Choosing moments to bound the energy of a seven-site cluster with nine bonds in the Hubbard model

The seven sites have one orbital each, and the nine bonds are 1–2–3–4–5–6, 1–6, 1–7, 3–7 and 5–7. The Hamiltonian is H = −t Σ hᵢⱼ + U Σ nᵢ↑nᵢ↓, where hᵢⱼ = Σσ (c†ᵢσ cⱼσ + h.c.) hops along a bond. Here t = 1 and U = 2, so energies are in units of t.

E₀ is the lowest energy of this finite lattice model with five electrons. Which of 11 families of constraints raise a lower bound on it most cheaply?

Bounds are rounded outwards (lower ones down, upper ones up), and in the table of candidates, shares between 1.5% and 2% are rounded down. Unless stated otherwise, gaps and percentages come from the printed numbers.

The one-electron levels are ±2.646, ±1 (twice) and 0, so five free electrons leave an open shell, with three in the two orbitals at −1, at a total of −8.29. With the interaction, the best determinant found gives E₀ ≤ −6.6017, and a Lanczos vector of spin 1/2 over 735 determinants gives E₀ ≤ −6.8858. Their difference, 0.2841, serves as the correlation energy.

A ground state chosen with total Sᶻ = ½ makes the matrix ⟨A†B⟩ positive semidefinite for A, B in any list of operators, and has ⟨A†(Σnᵢ − 5)⟩ = ⟨A†(Sᶻ − ½)⟩ = 0, so the least ⟨H⟩ under these conditions is a lower bound. The first list has 1, cᵢσ, nᵢ, nᵢ↑nᵢ↓, cᵢ↑cᵢ↓, the spins Sᵢ and their adjoints. Operators that lead to an impossible sector are set to annihilate the state. Averaging over the six permutations of the sites that preserve H leaves 81 unknown moments, and the bound is −8.2916, which up to rounding is no better than dropping the interaction. No state has the optimal moments found. They make site 1 empty, single and double with probabilities p₀ = 0.167, p₁ = 0.833 and p₂ = 0.000, for which Cauchy–Schwarz limits √(⟨h₁₂⟩² + ⟨h₁₆⟩² + ⟨h₁₇⟩²) to √(8p₁)(√p₀ + √p₂) = 1.05, yet they have √(1.004² + 1.004² + 0.756²) = 1.61.

At site 1 the equations of motion are
  [c₁↑, H] = −c₂↑ − c₆↑ − c₇↑ + 2n₁↓c₁↑,
  [n₁↓c₁↑, H] = 2n₁↓c₁↑ − (n₁↓c₂↑ − S⁻₁c₂↓ + c†₂↓c₁↑c₁↓) − (n₁↓c₆↑ − S⁻₁c₆↓ + c†₆↓c₁↑c₁↓) − (n₁↓c₇↑ − S⁻₁c₇↓ + c†₇↓c₁↑c₁↓).
They suggest some of these 11 candidates, each taken together with adjoints, spin-rotated images and i ↔ j:
- Hubbard operators: nᵢ↓cᵢ↑ on the 7 sites
- bond hops: c†ᵢσ cⱼσ′ on the 9 bonds
- bond pairs: cᵢσ cⱼσ′ on the 9 bonds
- spin-dressed electrons: Sᶻᵢcⱼ↑ + S⁻ᵢcⱼ↓ on the 9 bonds
- charge-dressed electrons: nᵢcⱼ↑ on the 9 bonds
- spin-3/2 operators: S⁺ᵢcⱼ↓ on the 9 bonds
- exchange operators: Sᵢ·Sⱼ on the 9 bonds
- distant spin dressings: Sᶻᵢcₖ↑ + S⁻ᵢcₖ↓ on the 9 pairs i, k two bonds apart
- distant hops: c†ᵢσ cₖσ′ on the 9 pairs i, k two bonds apart
- two-site density matrices: ρ ⪰ 0 on the 9 bonds
- three-site density matrices: ρ ⪰ 0 on the 15 connected triples

Each round tries every candidate left. The table gives the share of the remaining gap that it closes, and in brackets the moments that it adds. Of those that close at least 2% and a third of the round's largest share, the best per added moment is kept. A row ends when its family is kept. We stop after six rounds. Figures for sets whose bounds aren't printed use unrounded values.

candidate | round 1 | round 2 | round 3 | round 4 | round 5 | round 6
Hubbard operators | 69% (32)
bond hops | 37% (139) | 0% (131) | 4% (107) | 1.5% (88) | 2% (76) | 5% (53)
bond pairs | 4% (68) | 0% (60) | 0% (51) | 0% (51) | 0% (47) | 0.3% (29)
spin-dressed electrons | 0% (104) | 43% (124)
charge-dressed electrons | 6% (98) | 10% (118) | 13% (180) | 11% (231) | 11% (279) | 11% (218)
spin-3/2 operators | 0% (154) | 3% (176) | 13% (184) | 13% (216)
exchange operators | 0% (32) | 0% (32) | 0% (32) | <0.1% (22) | 0.1% (22) | 0% (13)
distant spin dressings | 0% (99) | 31% (112) | 29% (202)
distant hops | 0% (137) | 0% (129) | 1% (106) | 3% (86) | 1% (79) | 2% (71)
two-site density matrices | 17% (12) | 2% (0) | 1.7% (0) | 0.1% (0) | 1% (0) | 0% (0)
three-site density matrices | 48% (479) | 17% (453) | 22% (383) | 16% (348) | 13% (311)

round | added | moments | largest block | seconds for the kept set | E₀ ≥ | gap/correlation energy
1 | Hubbard operators | 113 | 14 | 0.05 | −7.3216 | 153%
2 | spin-dressed electrons | 237 | 20 | 0.2 | −7.1361 | 88%
3 | distant spin dressings | 439 | 30 | 0.5 | −7.0641 | 63%
4 | spin-3/2 operators | 655 | 40 | 1.7 | −7.0404 | 54%
5 | three-site density matrices | 966 | 40 | 3.4 | −7.0202 | 47%
6 | bond hops | 1019 | 40 | 3.4 | −7.0136 | 45%

The spin-dressed electrons work together with the Hubbard operators: they raise the bound by under 0.001 in round 1, but by 0.1855 in round 2. Once the Hubbard operators are in, the gain from three-site density matrices falls from 0.681 to 0.075. Leaving one family out of the final set multiplies its gap by 2.4 (Hubbard operators), 1.75 (spin-dressed electrons), 1.39 (distant spin dressings), 1.10 (spin-3/2 operators), 1.18 (three-site density matrices) and 1.05 (bond hops).

Here are some uncertified moments of the optima found, beside the symmetry-averaged trial state's. Spin correlations are left out where the energy needn't fix them yet.

moment | round 1 | round 2 | round 6 | trial state
⟨n₁⟩ | 0.740 | 0.767 | 0.768 | 0.778
⟨n₂⟩ | 0.737 | 0.723 | 0.721 | 0.722
⟨n₇⟩ | 0.569 | 0.528 | 0.535 | 0.501
⟨n₁↑n₁↓⟩ | 0.051 | 0.080 | 0.085 | 0.101
⟨n₂↑n₂↓⟩ | 0.029 | 0.044 | 0.052 | 0.065
⟨n₇↑n₇↓⟩ | 0.032 | 0.037 | 0.040 | 0.040
⟨h₁₂⟩ | 0.928 | 0.930 | 0.930 | 0.937
⟨h₁₇⟩ | 0.765 | 0.792 | 0.779 | 0.779
⟨S₁·S₂⟩ | – | −0.154 | −0.114 | −0.116
⟨S₁·S₇⟩ | – | −0.085 | −0.071 | −0.068

The mean occupations per one-electron orbital, each rounded on its own, are:

level | round 1 | round 2 | round 6 | trial state
−2.646 | 1.969 | 1.972 | 1.959 | 1.958
−1.000 | 1.358 | 1.424 | 1.419 | 1.448
0.000 | 0.262 | 0.093 | 0.126 | 0.061
1.000 | 0.023 | 0.036 | 0.030 | 0.033
2.646 | 0.007 | 0.016 | 0.016 | 0.019

With the multipliers checked in interval arithmetic, the families kept give −7.0136 ≤ E₀ ≤ −6.8858. For other values of U, here is the bracket with the first list and Hubbard operators, and the share of it that one more family closes.

U | −8 | −2 | 1 | 4 | 8 | 16
E₀ ≤ | −19.980 | −10.424 | −7.501 | −6.060 | −5.266 | −4.716
E₀ ≥ | −21.424 | −10.940 | −7.657 | −6.926 | −6.557 | −6.274
bond hops | 0% | 0% | 0% | 0% | 0% | 0.4%
bond pairs | 0% | 0% | 0% | 0% | 0% | 0%
spin-dressed electrons | 11% | 16% | 32% | 49% | 54% | 55%
charge-dressed electrons | 31% | 26% | 5% | 15% | 20% | 25%
spin-3/2 operators | 1% | 0.3% | 2% | 2% | 1% | 1%
exchange operators | 0% | 0% | 0% | 0% | 0% | 0%
distant spin dressings | 9% | 12% | 31% | 25% | 23% | 16%
distant hops | 0.3% | 0% | 0% | 0.1% | 0.5% | 1%
two-site density matrices | 15% | 1% | 1% | 3% | 9% | 16%
three-site density matrices | 41% | 21% | 8% | 24% | 35% | 46%